# A lower bound from sets of anticommuting Pauli strings: one C–C π bond and one C–C σ bond of para-xylylene with its C4–C5–C6–H13 dihedral at 0°

para-xylylene (C₈H₈, SMILES C=C1C=CC(=C)C=C1, with its heavy atoms numbered from the left), with its C4–C5–C6–H13 dihedral at 0°. Bond lengths in Å: C5–C6 1.35; C5–C7 1.45. We keep 4 electrons in 4 atom-centred combinations of RHF/6-31G orbitals, and freeze the other 52. They are 1 = sp(C5→C7), 2 = sp(C7→C5), 3 = p(C5), 4 = p(C6). Only the Coulomb integrals (pp|qq) and the larger exchange integrals (pq|pq) are kept, and the mean field of the others is included in h.

H = Σ h_pq E_pq + ½ Σ (pq|rs) (E_pq E_rs − δ_qr E_ps), where E_pq = a†_p↑ a_q↑ + a†_p↓ a_q↓. It is defined by these rounded integrals, in units of 10 millihartree, with h_pq = h_qp and (pq|rs) = (qp|rs) = (rs|pq). Any others are zero.
h11 = −184, h22 = −157, h33 = −162, h44 = −122, h12 = −51, h34 = −17
(11|11) = 84, (11|22) = 52, (11|33) = 61, (11|44) = 31, (22|22) = 82, (22|33) = 38, (22|44) = 24, (33|33) = 60, (33|44) = 32, (44|44) = 56
(13|13) = 7

Proved bounds are rounded outwards, and the gaps between them come from the printed numbers. Means, estimates and other approximate numbers below are rounded one at a time, so a list of them can miss its exact total in the last digit, and one that shows as zero may just be small. The bounds and gains that are used to compare choices come from unrounded coefficients, so a proof with rounded ones can differ from them. Choices that are combined are tuned again together, so their gains do not simply add.

The aim is to bound the lowest energy E with two up and two down electrons from below, mainly by using which terms of H anticommute.

## Pauli strings

Give each spin orbital a qubit, and write a string as its 4 up qubits, a dot and its 4 down qubits. The Jordan–Wigner mapping turns an occupation into (1 − Z)/2, and a hop a†_p a_q + a†_q a_p into (XZ…ZX + YZ…ZY)/2, running from p to q. With fixed numbers of up and down electrons, exchanging X and Y in a half that has an even number of each, as all of ours do, leaves a string's mean unchanged, and so does exchanging the two halves, in a ground state that is even or odd under reversing all spins. So we may add up the coefficients of such equivalent strings, and later use whichever of them is convenient. Then E is the mean, in that ground state, of
−320 + 1.5 ZIII·IIII + 2 IZII·IIII + 4.5 IIZI·IIII + 7 IIIZ·IIII + 26 ZZII·IIII + 27 ZIZI·IIII + 15.5 ZIIZ·IIII + 21 ZIII·ZIII + 26 ZIII·IZII + 30.5 ZIII·IIZI + 15.5 ZIII·IIIZ + 19 IZZI·IIII + 12 IZIZ·IIII + 20.5 IZII·IZII + 19 IZII·IIZI + 12 IZII·IIIZ + 16 IIZZ·IIII + 15 IIZI·IIZI + 16 IIZI·IIIZ + 14 IIIZ·IIIZ − 102 XXII·IIII − 34 IIXX·IIII + 7 XZXI·XZXI

Each string P has P² = 1, so 1 ± P = (1 ± P)²/2 is a square. Bounding every string by itself gives E ≥ −320 − 463 = −783.

## A trial state

H is small enough to diagonalize numerically, so we use the ground state and its energy to choose a short trial state, allowing up to nine configurations and 36 determinants in all. For an upper bound, mix these configurations, where |02↑↓⟩ means a†_2↑ a†_2↓ a†_3↑ a†_4↓ acting on the vacuum, and so on:
φ1 = |↑↓↑↓⟩ − |↑↓↓↑⟩ − |↓↑↑↓⟩ + |↓↑↓↑⟩
φ2 = |02↑↓⟩ − |02↓↑⟩
φ3 = |20↑↓⟩ − |20↓↑⟩
φ4 = |↑↓02⟩ − |↓↑02⟩
φ5 = |2002⟩
φ6 = |0202⟩
φ7 = |↑↓20⟩ − |↓↑20⟩
φ8 = |0220⟩
φ9 = |2020⟩
The determinant |↑↓↑↓⟩ has the energy −184 − 157 − 162 − 122 + 52 + 61 + 31 + 38 + 24 + 32 − 7 = −394. By the Slater–Condon rules, the lower triangle of ⟨φi|H + 394|φj⟩ is
φ1: 14
φ2: −204, 68
φ3: −204, 0, 70
φ4: −68, 0, 0, 54
φ5: 0, 0, −34, −102, 46
φ6: 0, −34, 0, −102, 0, 70
φ7: −68, 0, 0, 0, 0, 0, 64
φ8: 0, −34, 0, 0, 0, 0, −102, 50
φ9: 0, 0, −34, 0, 0, 0, −102, 0, 76
Take ψ = 20 φ1 + 17 φ2 + 17 φ3 + 15 φ4 + 13 φ5 + 12 φ6 + 13 φ7 + 12 φ8 + 10 φ9. Then ⟨ψ|H + 394|ψ⟩ = −441674 and ⟨ψ|ψ⟩ = 4101, so E ≤ −394 − 441674/4101 ≤ −501.69.

## Using the numbers of electrons

A term c P wastes |c| + c ⟨P⟩, which we work out, like the later slacks and sums of squares, from unrounded means. In ψ, the strings with only Z waste about 270.7, because they can't all take their best signs at once, and the others waste 10.6. But the numbers of electrons are fixed, so
M↑ = ZIII·IIII + IZII·IIII + IIZI·IIII + IIIZ·IIII
is zero. So we can add ½ (M B + B M) for any B, which is the product M B without the pairs of strings that anticommute. Each string in B adds its coefficient to all its products with a single Z, so it can reduce several of them at once. We can also subtract a product (1 ± P)(1 ± P′) of commuting strings, which is a square, and wastes little if one factor nearly vanishes in ψ. We let B have a constant, each single Z and each hop with a nonzero (pq|rr), and allow every product in which P and P′ are single Z, or are ZZ that share a Z. We expect good multiples to cancel the strings whose signs are wrong for ψ, and to leave large ones with the right sign, as the next step will need those. To find the multiples, we don't use ψ, but look ahead, and tune them for a high bound together with sets of anticommuting strings of any size, with a small penalty on the products. We keep those multiples throughout, though others may suit single strings or pairs better. With multiples that were tuned numerically, together with anticommuting sets, adding
M↑ (−2 − 15.75 ZIII·IIII − 9.75 IZII·IIII − 11.25 IIZI·IIII − 2.25 IIIZ·IIII − 17.5 IIII·ZIII − 9 IIII·IZII − 13 IIII·IIZI − 3 IIII·IIIZ)
and subtracting
2.5(1 + IIZI·IIII)(1 + IIIZ·IIII) + (1 + IIIZ·IIII)(1 + IIII·IIIZ)
leaves the constant −362.5 and these strings.

| string | coefficient | mean in ψ |
| --- | --- | --- |
| ZIII·IIII | −0.5 | 0.00 |
| IIIZ·IIII | 0.5 | −0.04 |
| ZZII·IIII | 0.5 | −1.00 |
| ZIIZ·IIII | −2.5 | 0.02 |
| ZIII·ZIII | 3.5 | −0.16 |
| ZIII·IZII | −0.5 | 0.16 |
| ZIII·IIIZ | −5 | 0.02 |
| IZZI·IIII | −2 | 0.02 |
| IZII·IZII | 11.5 | −0.16 |
| IZII·IIZI | −3 | 0.02 |
| IIZI·IIZI | 2 | −0.34 |
| IIIZ·IIIZ | 10 | −0.34 |
| XXII·IIII | −102 | 0.99 |
| IIXX·IIII | −34 | 0.94 |
| XZXI·XZXI | 7 | 0.00 |

The products waste about 0.6. Now the strings with only Z waste about 34.1 and the others 10.6, and bounding each by itself gives E ≥ −362.5 − 184.5 = −547.

## Pairs of anticommuting strings

Two strings anticommute when the number of places at which they have different letters, neither of them I, is odd. If all the strings in A = Σ c P anticommute with each other, their cross terms cancel and A² = Σ c². So for any r ≥ √(Σ c²), r + A ≥ (r + A)²/2r ≥ 0, and the whole set costs r in place of Σ |c|. We take r to be that root, rounded up. A small term x that joins a large term z then adds only about x²/2z. So we expect a string whose mean is small to do best with a partner that is large and already has the right sign. A large string can be divided among several sets, and it is best divided in proportion to the sizes of its partners.

Searching numerically through the 24 inequivalent pairs for the best bound, and then dropping any that add little, gives these.

| set | r | slack in ψ |
| --- | --- | --- |
| −2.5 ZIIZ·IIII − 7.3 XXII·IIII | 7.72 | 0.48 |
| 3.5 ZIII·ZIII − 10.2 XXII·IIII | 10.79 | 0.16 |
| −0.5 ZIII·IZII − 1.5 XXII·IIII | 1.59 | 0.03 |
| −5 ZIII·IIIZ − 14.6 XXII·IIII | 15.44 | 0.97 |
| −2 IZZI·IIII − 5.8 XXII·IIII | 6.14 | 0.39 |
| 11.5 IZII·IZII − 33.5 XXII·IIII | 35.42 | 0.51 |
| −3 IZII·IIZI − 8.7 XXII·IIII | 9.21 | 0.58 |
| 0.5 IIIZ·IIII − 1.4 IIXX·IIII | 1.49 | 0.16 |
| 2 IIZI·IIZI − 5.4 IIXX·IIII | 5.76 | 0.02 |
| 10 IIIZ·IIIZ − 27.2 IIXX·IIII | 28.98 | 0.08 |
| −20.4 XXII·IIII + 7 XZXI·XZXI | 21.57 | 1.46 |

That leaves, outside any set,
−0.5 ZIII·IIII + 0.5 ZZII·IIII
whose sizes add up to 1, with a slack of about 0.50 in ψ.
Hence E ≥ −362.5 − 7.72 − 10.79 − 1.59 − 15.44 − 6.14 − 35.42 − 9.21 − 1.49 − 5.76 − 28.98 − 21.57 − 1 = −507.61.

## Larger sets

The same square shows that the means of anticommuting strings obey the uncertainty relation Σ ⟨P⟩² ≤ 1. The bound above, with its best shares, would be reached if each string had the mean −c/r of its set, or ±1 outside any set. A larger set can help only if those means break the relation. Repeat the numerical search, with sets of any size. Its result includes five larger sets. The table has the three with the largest r, and for comparison four random sets, cut to their three largest strings. The last column is what each would add alone to the pairs' bound (computed, not proved).

| source | strings | means that reach the bound | their sum of squares | the same sum in ψ | gain |
| --- | --- | --- | --- | --- | --- |
| the search | ZIII·IIIZ, XXII·IIII, XZXI·XZXI | 0.32, 0.95, −0.32 | 1.11 | 0.97 | 1.1 |
| the search | IZII·IIZI, XXII·IIII, XZXI·XZXI | 0.32, 0.95, −0.32 | 1.11 | 0.97 | 0.8 |
| the search | ZIIZ·IIII, XXII·IIII, XZXI·XZXI | 0.32, 0.95, −0.32 | 1.11 | 0.97 | 0.7 |
| random | ZIIZ·IIII, IIXX·IIII, YZYI·XZXI | 0.32, 0.94, −0.32 | 1.09 | 0.88 | 0.2 |
| random | ZIII·IZII, XXII·IIII, XZXI·XZXI | 0.32, 0.95, −0.32 | 1.11 | 1.00 | 0.2 |
| random | IZZI·IIII, XXII·IIII, XZXI·XZXI | 0.32, 0.95, −0.32 | 1.11 | 0.97 | 0.5 |
| random | IZII·IIZI, IIII·IIXX, XZXI·YZYI | 0.32, 0.94, −0.32 | 1.09 | 0.88 | 0.2 |

In full, that search gives these sets.

| set | r | slack in ψ |
| --- | --- | --- |
| 3.5 ZIII·ZIII − 12 XXII·IIII | 12.5 | 0.10 |
| 11.5 IZII·IZII − 39.4 XXII·IIII | 41.05 | 0.32 |
| 0.5 IIIZ·IIII − 1.4 IIXX·IIII | 1.49 | 0.16 |
| 2 IIZI·IIZI − 5.4 IIXX·IIII | 5.76 | 0.02 |
| 10 IIIZ·IIIZ − 27.2 IIXX·IIII | 28.98 | 0.08 |
| −2.5 ZIIZ·IIII − 9.7 XXII·IIII + 1.3 XZXI·XZXI | 10.11 | 0.51 |
| −0.5 ZIII·IZII − 1.9 XXII·IIII + 0.3 XZXI·XZXI | 1.99 | 0.04 |
| −5 ZIII·IIIZ − 19.5 XXII·IIII + 2.7 XZXI·XZXI | 20.32 | 1.02 |
| −2 IZZI·IIII − 7.8 XXII·IIII + 1.1 XZXI·XZXI | 8.13 | 0.41 |
| −3 IZII·IIZI − 11.7 XXII·IIII + 1.6 XZXI·XZXI | 12.19 | 0.61 |

That leaves, outside any set,
−0.5 ZIII·IIII + 0.5 ZZII·IIII
whose sizes add up to 1, with a slack of about 0.50 in ψ.
Hence E ≥ −362.5 − 12.5 − 41.05 − 1.49 − 5.76 − 28.98 − 10.11 − 1.99 − 20.32 − 8.13 − 12.19 − 1 = −506.02.

## Result

So −506.02 ≤ E ≤ −501.69 is proved for this Hamiltonian. The window is 4.33 wide (about 43 millihartree). Diagonalizing in floating point gives E ≈ −501.88, which isn't part of the proof.

# The same method for one C–C π bond and one C–C σ bond of para-xylylene with its C4–C5–C6–H13 dihedral at 70°

para-xylylene (C₈H₈, SMILES C=C1C=CC(=C)C=C1, with its heavy atoms numbered from the left), turned about its C5–C6 bond so that the dihedral C4–C5–C6–H13 is 70° (from 0°). Bond lengths in Å: C5–C6 1.35; C5–C7 1.45. We keep 4 electrons in 4 atom-centred combinations of RHF/6-31G orbitals, and freeze the other 52. They are 1 = sp(C5→C7), 2 = sp(C7→C5), 3 = p(C5), 4 = p(C6). Only the Coulomb integrals (pp|qq) and the larger exchange integrals (pq|pq) are kept, and the mean field of the others is included in h.

H = Σ h_pq E_pq + ½ Σ (pq|rs) (E_pq E_rs − δ_qr E_ps), where E_pq = a†_p↑ a_q↑ + a†_p↓ a_q↓. It is defined by these rounded integrals, in units of 10 millihartree, with h_pq = h_qp and (pq|rs) = (qp|rs) = (rs|pq). Any others are zero.
h11 = −181, h22 = −155, h33 = −154, h44 = −121, h12 = −50, h13 = 2, h14 = −8, h23 = −8, h24 = 2, h34 = −15
(11|11) = 83, (11|22) = 52, (11|33) = 60, (11|44) = 31, (22|22) = 82, (22|33) = 38, (22|44) = 25, (33|33) = 58, (33|44) = 31, (44|44) = 53
(13|13) = 7

The aim is to bound the lowest energy E with two up and two down electrons from below, mainly by using which terms of H anticommute.

## Pauli strings

Give each spin orbital a qubit, and write a string as its 4 up qubits, a dot and its 4 down qubits. With fixed numbers of up and down electrons, exchanging X and Y in a half that has an even number of each, as all of ours do, leaves a string's mean unchanged, and so does exchanging the two halves, in a ground state that is even or odd under reversing all spins. So we may add up the coefficients of such equivalent strings, and later use whichever of them is convenient. Then E is the mean, in that ground state, of
−308.5 − IZII·IIII − 0.5 IIZI·IIII + 7.5 IIIZ·IIII + 26 ZZII·IIII + 26.5 ZIZI·IIII + 15.5 ZIIZ·IIII + 20.75 ZIII·ZIII + 26 ZIII·IZII + 30 ZIII·IIZI + 15.5 ZIII·IIIZ + 19 IZZI·IIII + 12.5 IZIZ·IIII + 20.5 IZII·IZII + 19 IZII·IIZI + 12.5 IZII·IIIZ + 15.5 IIZZ·IIII + 14.5 IIZI·IIZI + 15.5 IIZI·IIIZ + 13.25 IIIZ·IIIZ − 100 XXII·IIII + 4 XZXI·IIII − 16 XZZX·IIII − 16 IXXI·IIII + 4 IXZX·IIII − 30 IIXX·IIII + 7 XZXI·XZXI

Bounding every string by itself gives E ≥ −308.5 − 488.5 = −797.

## A trial state

H is small enough to diagonalize numerically, so we use the ground state and its energy to choose a short trial state, allowing up to nine configurations and 36 determinants in all. For an upper bound, mix these configurations, where |20↑↓⟩ means a†_1↑ a†_1↓ a†_3↑ a†_4↓ acting on the vacuum, and so on:
φ1 = |↑↓↑↓⟩ − |↑↓↓↑⟩ − |↓↑↑↓⟩ + |↓↑↓↑⟩
φ2 = |20↑↓⟩ − |20↓↑⟩
φ3 = |02↑↓⟩ − |02↓↑⟩
φ4 = |↑↓02⟩ − |↓↑02⟩
φ5 = |2002⟩
φ6 = |0202⟩
φ7 = |↑↓20⟩ − |↓↑20⟩
φ8 = |0220⟩
φ9 = |2020⟩
The determinant |↑↓↑↓⟩ has the energy −181 − 155 − 154 − 121 + 52 + 60 + 31 + 38 + 25 + 31 − 7 = −381. By the Slater–Condon rules, the lower triangle of ⟨φi|H + 381|φj⟩ is
φ1: 14
φ2: −200, 66
φ3: −200, 0, 70
φ4: −60, 0, 0, 40
φ5: 0, −30, 0, −100, 37
φ6: 0, 0, −30, −100, 0, 64
φ7: −60, 0, 0, 0, 0, 0, 72
φ8: 0, 0, −30, 0, 0, 0, −100, 55
φ9: 0, −30, 0, 0, 0, 0, −100, 0, 78
Take ψ = 20 φ1 + 17 φ2 + 17 φ3 + 16 φ4 + 15 φ5 + 13 φ6 + 11 φ7 + 10 φ8 + 9 φ9. Then ⟨ψ|H + 381|ψ⟩ = −421325 and ⟨ψ|ψ⟩ = 4085, so E ≤ −381 − 421325/4085 ≤ −484.13.

## Using the numbers of electrons

A term c P wastes |c| + c ⟨P⟩, which we work out, like the later slacks and sums of squares, from unrounded means. In ψ, the strings with only Z waste about 262.2, because they can't all take their best signs at once, and the others waste 50.6. But the numbers of electrons are fixed, so
M↑ = ZIII·IIII + IZII·IIII + IIZI·IIII + IIIZ·IIII
is zero. So we can add ½ (M B + B M) for any B, which is the product M B without the pairs of strings that anticommute. With multiples that were tuned numerically, together with anticommuting sets, adding
M↑ (0.5 − 11.25 ZIII·IIII − 8.25 IZII·IIII − 10.75 IIZI·IIII − 4.25 IIIZ·IIII − 18.5 IIII·ZIII − 8 IIII·IZII − 11 IIII·IIZI − 4.5 IIII·IIIZ)
and subtracting
3.25(1 + IIIZ·IIII)(1 + IIII·IIIZ)
leaves the constant −346.25 and these strings.

| string | coefficient | mean in ψ |
| --- | --- | --- |
| ZIII·IIII | 0.5 | −0.01 |
| IZII·IIII | −0.5 | 0.01 |
| IIIZ·IIII | 1.5 | −0.12 |
| ZZII·IIII | 6.5 | −1.00 |
| ZIZI·IIII | 4.5 | −0.02 |
| ZIII·ZIII | 2.25 | −0.15 |
| ZIII·IZII | −0.5 | 0.15 |
| ZIII·IIZI | 0.5 | −0.02 |
| ZIII·IIIZ | −7.5 | 0.02 |
| IZII·IZII | 12.5 | −0.15 |
| IIZZ·IIII | 0.5 | −1.00 |
| IIZI·IIZI | 3.5 | −0.35 |
| IIIZ·IIIZ | 5.5 | −0.35 |
| XXII·IIII | −100 | 0.99 |
| XZXI·IIII | 4 | 0.00 |
| XZZX·IIII | −16 | 0.00 |
| IXXI·IIII | −16 | 0.00 |
| IXZX·IIII | 4 | 0.00 |
| IIXX·IIII | −30 | 0.92 |
| XZXI·XZXI | 7 | 0.00 |

The product wastes about 1.3. Now the strings with only Z waste about 33.4 and the others 50.6, and bounding each by itself gives E ≥ −346.25 − 223.25 = −569.5.

## Pairs of anticommuting strings

Searching numerically through the 69 inequivalent pairs for the best bound, and then dropping any that add little, gives these.

| set | r | slack in ψ |
| --- | --- | --- |
| 4.5 ZIZI·IIII − 7.3 XXII·IIII | 8.58 | 1.29 |
| 2.25 ZIII·ZIII − 3.6 XXII·IIII | 4.25 | 0.35 |
| −7.5 ZIII·IIIZ − 12.1 XXII·IIII | 14.24 | 2.15 |
| 12.5 IZII·IZII − 20.2 XXII·IIII | 23.76 | 1.91 |
| −26.1 XXII·IIII − 16 XZZX·IIII | 30.62 | 4.85 |
| 6.5 ZZII·IIII − 4 IXXI·IIII | 7.64 | 1.14 |
| −19.4 XXII·IIII − 12 IYYI·IIII | 22.82 | 3.66 |
| 1.5 IIIZ·IIII − 2.4 IIXX·IIII | 2.84 | 0.45 |
| 5.5 IIIZ·IIIZ − 8.7 IIXX·IIII | 10.3 | 0.38 |
| 4 IXZX·IIII − 6.3 IIXX·IIII | 7.47 | 1.67 |
| 3.5 IIZI·IIZI − 5.5 IIYY·IIII | 6.52 | 0.24 |
| 0.5 ZIII·IIZI − 0.8 IIII·IIYY | 0.95 | 0.20 |
| 4 IIII·XZXI − 6.3 IIII·IIYY | 7.47 | 1.67 |
| −11.3 XXII·IIII + 7 XZXI·XZXI | 13.3 | 2.14 |

That leaves, outside any set,
0.5 ZIII·IIII − 0.5 IZII·IIII − 0.5 ZIII·IZII + 0.5 IIZZ·IIII
whose sizes add up to 2, with a slack of about 1.41 in ψ.
Hence E ≥ −346.25 − 8.58 − 4.25 − 14.24 − 23.76 − 30.62 − 7.64 − 22.82 − 2.84 − 10.3 − 7.47 − 6.52 − 0.95 − 7.47 − 13.3 − 2 = −509.01.

## Larger sets

Repeat the numerical search, with sets of any size. Its result includes ten larger sets. The table has the three with the largest r, and for comparison four random sets, cut to their three largest strings. The last column is what each would add alone to the pairs' bound (computed, not proved).

| source | strings | means that reach the bound | their sum of squares | the same sum in ψ | gain |
| --- | --- | --- | --- | --- | --- |
| the search | IZII·IZII, XXII·IIII, IYYI·IIII, IYZY·IIII | −0.53, 0.85, 0.53, −0.54 | 1.56 | 1.00 | 5.5 |
| the search | ZIII·IIIZ, XXII·IIII, XZZX·IIII, XZXI·XZXI | 0.53, 0.85, 0.53, −0.53 | 1.55 | 0.98 | 5.6 |
| the search | IIIZ·IIIZ, XZZX·IIII, IXZX·IIII, IIXX·IIII | −0.54, 0.53, −0.54, 0.84 | 1.56 | 0.97 | 3.5 |
| random | ZIZI·IIII, XXII·IIII, XZZX·IIII | −0.53, 0.85, 0.53 | 1.28 | 0.98 | 2.0 |
| random | ZIII·IIIZ, IIII·XZZX, XZXI·XZXI | 0.53, 0.53, −0.53 | 0.83 | 0.00 | 0.0 |
| random | IXXI·IIII, IIYY·IIII, XZXI·XZXI | 0.53, 0.84, −0.53 | 1.27 | 0.85 | 0.7 |
| random | IIII·XZXI, IIII·IXXI, IIII·IIYY | −0.54, 0.53, 0.84 | 1.28 | 0.85 | 1.2 |

In full, that search gives these sets.

| set | r | slack in ψ |
| --- | --- | --- |
| 2.25 ZIII·ZIII − 9.5 XXII·IIII + 1.7 XZXI·IIII − 2.3 XZZX·IIII | 10.18 | 0.46 |
| 0.5 ZIII·IIZI − 2.1 XXII·IIII + 0.4 XZXI·IIII − 0.5 XZZX·IIII | 2.26 | 0.18 |
| 4.5 ZIZI·IIII − 14.3 XXII·IIII − 3.2 IYYI·IIII | 15.33 | 1.13 |
| 12.5 IZII·IZII − 40.6 XXII·IIII − 9 IYYI·IIII + 2.7 IYZY·IIII | 43.51 | 1.51 |
| 1.5 IIIZ·IIII − 1.1 XZZX·IIII + 0.3 IXZX·IIII − 4.2 IIXX·IIII | 4.61 | 0.57 |
| 5.5 IIIZ·IIIZ − 3.9 XZZX·IIII + IXZX·IIII − 15.3 IIXX·IIII | 16.75 | 0.75 |
| 3.5 IIZI·IIZI + 1.9 XZXI·IIII − 2.4 IXXI·IIII − 10.5 IIYY·IIII | 11.49 | 0.61 |
| −0.5 ZIII·IZII − 2.1 XXII·IIII − 0.5 XZZX·IIII + 0.4 XZXI·XZXI | 2.26 | 0.11 |
| −7.5 ZIII·IIIZ − 31.4 XXII·IIII − 7.7 XZZX·IIII + 5.5 XZXI·XZXI | 33.65 | 2.50 |
| 6.5 ZZII·IIII − 1.4 IXXI·IIII + 1.1 XZXI·XZXI | 6.74 | 0.24 |

That leaves, outside any set,
0.5 ZIII·IIII − 0.5 IZII·IIII + 0.5 IIZZ·IIII
whose sizes add up to 1.5, with a slack of about 0.99 in ψ.
Hence E ≥ −346.25 − 10.18 − 2.26 − 15.33 − 43.51 − 4.61 − 16.75 − 11.49 − 2.26 − 33.65 − 6.74 − 1.5 = −494.53.

## Result

So −494.53 ≤ E ≤ −484.13 is proved for this Hamiltonian. The window is 10.40 wide (about 104 millihartree). Diagonalizing in floating point gives E ≈ −484.48, which isn't part of the proof.

# The same method for one C–C π bond and one C–C σ bond of para-xylylene with its C4–C5–C6–H13 dihedral at 88°

para-xylylene (C₈H₈, SMILES C=C1C=CC(=C)C=C1, with its heavy atoms numbered from the left), turned about its C5–C6 bond so that the dihedral C4–C5–C6–H13 is 88° (from 0°). Bond lengths in Å: C5–C6 1.35; C5–C7 1.45. We keep 4 electrons in 4 atom-centred combinations of RHF/6-31G orbitals, and freeze the other 52. They are 1 = sp(C5→C7), 2 = sp(C7→C5), 3 = p(C5), 4 = p(C6). Only the Coulomb integrals (pp|qq) and the larger exchange integrals (pq|pq) are kept, and the mean field of the others is included in h.

H = Σ h_pq E_pq + ½ Σ (pq|rs) (E_pq E_rs − δ_qr E_ps), where E_pq = a†_p↑ a_q↑ + a†_p↓ a_q↓. It is defined by these rounded integrals, in units of 10 millihartree, with h_pq = h_qp and (pq|rs) = (qp|rs) = (rs|pq). Any others are zero.
h11 = −176, h22 = −154, h33 = −145, h44 = −118, h12 = −50, h13 = 2, h14 = −9, h23 = −9, h24 = 2, h34 = −13
(11|11) = 83, (11|22) = 52, (11|33) = 59, (11|44) = 31, (22|22) = 82, (22|33) = 38, (22|44) = 25, (33|33) = 55, (33|44) = 30, (44|44) = 50
(13|13) = 6

The aim is to bound the lowest energy E with two up and two down electrons from below, mainly by using which terms of H anticommute.

## Pauli strings

Give each spin orbital a qubit, and write a string as its 4 up qubits, a dot and its 4 down qubits. With fixed numbers of up and down electrons, exchanging X and Y in a half that has an even number of each, as all of ours do, leaves a string's mean unchanged, and so does exchanging the two halves, in a ground state that is even or odd under reversing all spins. So we may add up the coefficients of such equivalent strings, and later use whichever of them is convenient. Then E is the mean, in that ground state, of
−293.5 − 4.5 ZIII·IIII − 2 IZII·IIII − 6.5 IIZI·IIII + 7 IIIZ·IIII + 26 ZZII·IIII + 26.5 ZIZI·IIII + 15.5 ZIIZ·IIII + 20.75 ZIII·ZIII + 26 ZIII·IZII + 29.5 ZIII·IIZI + 15.5 ZIII·IIIZ + 19 IZZI·IIII + 12.5 IZIZ·IIII + 20.5 IZII·IZII + 19 IZII·IIZI + 12.5 IZII·IIIZ + 15 IIZZ·IIII + 13.75 IIZI·IIZI + 15 IIZI·IIIZ + 12.5 IIIZ·IIIZ − 100 XXII·IIII + 4 XZXI·IIII − 18 XZZX·IIII − 18 IXXI·IIII + 4 IXZX·IIII − 26 IIXX·IIII + 6 XZXI·XZXI

Bounding every string by itself gives E ≥ −293.5 − 495.5 = −789.

## A trial state

H is small enough to diagonalize numerically, so we use the ground state and its energy to choose a short trial state, allowing up to nine configurations and 36 determinants in all. For an upper bound, mix these configurations, where |02↑↓⟩ means a†_2↑ a†_2↓ a†_3↑ a†_4↓ acting on the vacuum, and so on:
φ1 = |↑↓↑↓⟩ − |↑↓↓↑⟩ − |↓↑↑↓⟩ + |↓↑↓↑⟩
φ2 = |02↑↓⟩ − |02↓↑⟩
φ3 = |20↑↓⟩ − |20↓↑⟩
φ4 = |↑↓02⟩ − |↓↑02⟩
φ5 = |2002⟩
φ6 = |0202⟩
φ7 = |↑↓20⟩ − |↓↑20⟩
φ8 = |0220⟩
φ9 = |2020⟩
The determinant |↑↓↑↓⟩ has the energy −176 − 154 − 145 − 118 + 52 + 59 + 31 + 38 + 25 + 30 − 6 = −364. By the Slater–Condon rules, the lower triangle of ⟨φi|H + 364|φj⟩ is
φ1: 12
φ2: −200, 62
φ3: −200, 0, 72
φ4: −52, 0, 0, 24
φ5: 0, 0, −26, −100, 33
φ6: 0, −26, 0, −100, 0, 52
φ7: −52, 0, 0, 0, 0, 0, 78
φ8: 0, −26, 0, 0, 0, 0, −100, 55
φ9: 0, 0, −26, 0, 0, 0, −100, 0, 84
Take ψ = 20 φ1 + 17 φ2 + 17 φ3 + 19 φ4 + 17 φ5 + 15 φ6 + 10 φ7 + 9 φ8 + 8 φ9. Then ⟨ψ|H + 364|ψ⟩ = −440178 and ⟨ψ|ψ⟩ = 4337, so E ≤ −364 − 440178/4337 ≤ −465.49.

## Using the numbers of electrons

A term c P wastes |c| + c ⟨P⟩, which we work out, like the later slacks and sums of squares, from unrounded means. In ψ, the strings with only Z waste about 270.0, because they can't all take their best signs at once, and the others waste 53.5. But the numbers of electrons are fixed, so
M↑ = ZIII·IIII + IZII·IIII + IIZI·IIII + IIIZ·IIII
is zero. So we can add ½ (M B + B M) for any B, which is the product M B without the pairs of strings that anticommute. With multiples that were tuned numerically, together with anticommuting sets, adding
M↑ (2 − 13.25 ZIII·IIII − 8 IZII·IIII − 11 IIZI·IIII − 2.25 IIIZ·IIII − 17.75 IIII·ZIII − 8.25 IIII·IZII − 10.75 IIII·IIZI − 4.25 IIII·IIIZ)
and subtracting
0.25(1 − IIZI·IIII)(1 − IIII·IIZI) + 4.5(1 + IIIZ·IIII)(1 + IIII·IIIZ)
leaves the constant −332.75 and these strings.

| string | coefficient | mean in ψ |
| --- | --- | --- |
| ZIII·IIII | −2.5 | −0.01 |
| IIZI·IIII | −4 | 0.21 |
| ZZII·IIII | 4.75 | −1.00 |
| ZIZI·IIII | 2.25 | −0.02 |
| ZIII·ZIII | 3 | −0.16 |
| ZIII·IIZI | 1 | −0.02 |
| ZIII·IIIZ | −6.5 | 0.02 |
| IZIZ·IIII | 2.25 | −0.02 |
| IZII·IZII | 12.25 | −0.16 |
| IIZZ·IIII | 1.75 | −1.00 |
| IIZI·IIZI | 2.75 | −0.27 |
| IIIZ·IIIZ | 3.75 | −0.27 |
| XXII·IIII | −100 | 0.99 |
| XZXI·IIII | 4 | 0.00 |
| XZZX·IIII | −18 | 0.00 |
| IXXI·IIII | −18 | 0.00 |
| IXZX·IIII | 4 | 0.00 |
| IIXX·IIII | −26 | 0.92 |
| XZXI·XZXI | 6 | 0.00 |

The products waste about 1.5. Now the strings with only Z waste about 35.0 and the others 53.5, and bounding each by itself gives E ≥ −332.75 − 222.75 = −555.5.

## Pairs of anticommuting strings

Searching numerically through the 65 inequivalent pairs for the best bound, and then dropping any that add little, gives these.

| set | r | slack in ψ |
| --- | --- | --- |
| −2.5 ZIII·IIII − 3.7 XXII·IIII | 4.47 | 0.85 |
| 2.25 ZIZI·IIII − 3.3 XXII·IIII | 4 | 0.70 |
| 3 ZIII·ZIII − 4.4 XXII·IIII | 5.33 | 0.50 |
| 2.25 IZIZ·IIII − 3.3 XXII·IIII | 4 | 0.70 |
| 12.25 IZII·IZII − 17.9 XXII·IIII | 21.7 | 2.05 |
| −5.9 XXII·IIII + 4 XZXI·IIII | 7.13 | 1.31 |
| −26.3 XXII·IIII − 18 XZZX·IIII | 31.87 | 5.94 |
| −26.4 XXII·IIII − 18 IYYI·IIII | 31.96 | 5.93 |
| 4.75 ZZII·IIII + 4 IXZX·IIII | 6.21 | 1.46 |
| 3.75 IIIZ·IIIZ − 5.7 IIXX·IIII | 6.83 | 0.58 |
| −4 IIZI·IIII − 6.1 IIYY·IIII | 7.3 | 0.87 |
| 2.75 IIZI·IIZI − 4.2 IIYY·IIII | 5.03 | 0.42 |
| −6.5 ZIII·IIIZ − 10 IIII·IIXX | 11.93 | 2.62 |
| −8.8 XXII·IIII + 6 XZXI·XZXI | 10.66 | 1.98 |

That leaves, outside any set,
ZIII·IIZI + 1.75 IIZZ·IIII
whose sizes add up to 2.75, with a slack of about 0.98 in ψ.
Hence E ≥ −332.75 − 4.47 − 4 − 5.33 − 4 − 21.7 − 7.13 − 31.87 − 31.96 − 6.21 − 6.83 − 7.3 − 5.03 − 11.93 − 10.66 − 2.75 = −493.92.

## Larger sets

Repeat the numerical search, with sets of any size. Its result includes ten larger sets. The table has the three with the largest r, and for comparison four random sets, cut to their three largest strings. The last column is what each would add alone to the pairs' bound (computed, not proved).

| source | strings | means that reach the bound | their sum of squares | the same sum in ψ | gain |
| --- | --- | --- | --- | --- | --- |
| the search | IZII·IZII, XXII·IIII, IYYI·IIII, IYZY·IIII | −0.56, 0.83, 0.56, −0.64 | 1.73 | 1.00 | 5.9 |
| the search | ZIII·IIIZ, XXII·IIII, XZZX·IIII, XZXI·XZXI | 0.55, 0.83, 0.56, −0.56 | 1.62 | 0.97 | 5.2 |
| the search | ZIII·ZIII, XXII·IIII, XZXI·IIII, XZZX·IIII | −0.56, 0.83, −0.56, 0.56 | 1.64 | 1.00 | 3.4 |
| random | ZIZI·IIII, XXII·IIII, XZZX·IIII | −0.56, 0.83, 0.56 | 1.32 | 0.97 | 1.2 |
| random | IZIZ·IIII, XXII·IIII, XZZX·IIII | −0.56, 0.83, 0.56 | 1.32 | 0.97 | 1.2 |
| random | IZIZ·IIII, XXII·IIII, IYYI·IIII | −0.56, 0.83, 0.56 | 1.32 | 0.97 | 1.2 |
| random | XZZX·IIII, IXZX·IIII, IIXX·IIII | 0.56, −0.64, 0.84 | 1.43 | 0.84 | 0.6 |

In full, that search gives these sets.

| set | r | slack in ψ |
| --- | --- | --- |
| 3 ZIII·ZIII − 13.5 XXII·IIII + 2.6 XZXI·IIII − 3.9 XZZX·IIII | 14.61 | 0.81 |
| 2.25 ZIZI·IIII − 6.9 XXII·IIII − 1.8 IYYI·IIII | 7.48 | 0.64 |
| 2.25 IZIZ·IIII − 6.9 XXII·IIII − 1.8 IYYI·IIII | 7.48 | 0.64 |
| 12.25 IZII·IZII − 38.9 XXII·IIII − 9.9 IYYI·IIII + 3.2 IYZY·IIII | 42.09 | 1.74 |
| 3.75 IIIZ·IIIZ − 2.8 XZZX·IIII + 0.8 IXZX·IIII − 9.3 IIXX·IIII | 10.45 | 0.89 |
| 2.75 IIZI·IIZI + 1.4 XZXI·IIII − 1.9 IXXI·IIII − 7.1 IIYY·IIII | 7.98 | 0.71 |
| 4.75 ZZII·IIII − 1.3 XZZX·IIII + 0.6 XZXI·XZXI | 4.97 | 0.22 |
| −2.5 ZIII·IIII − 9.4 XXII·IIII − 2.7 XZZX·IIII + 1.2 XZXI·XZXI | 10.17 | 0.93 |
| −6.5 ZIII·IIIZ − 24.4 XXII·IIII − 7.3 XZZX·IIII + 3 XZXI·XZXI | 26.46 | 2.28 |
| −4 IIZI·IIII − 2.6 IXXI·IIII − 9.6 IIYY·IIII + 1.2 XZXI·XZXI | 10.79 | 1.15 |

That leaves, outside any set,
ZIII·IIZI + 1.75 IIZZ·IIII
whose sizes add up to 2.75, with a slack of about 0.98 in ψ.
Hence E ≥ −332.75 − 14.61 − 7.48 − 7.48 − 42.09 − 10.45 − 7.98 − 4.97 − 10.17 − 26.46 − 10.79 − 2.75 = −477.98.

## Result

So −477.98 ≤ E ≤ −465.49 is proved for this Hamiltonian. The window is 12.49 wide (about 125 millihartree). Diagonalizing in floating point gives E ≈ −465.88, which isn't part of the proof.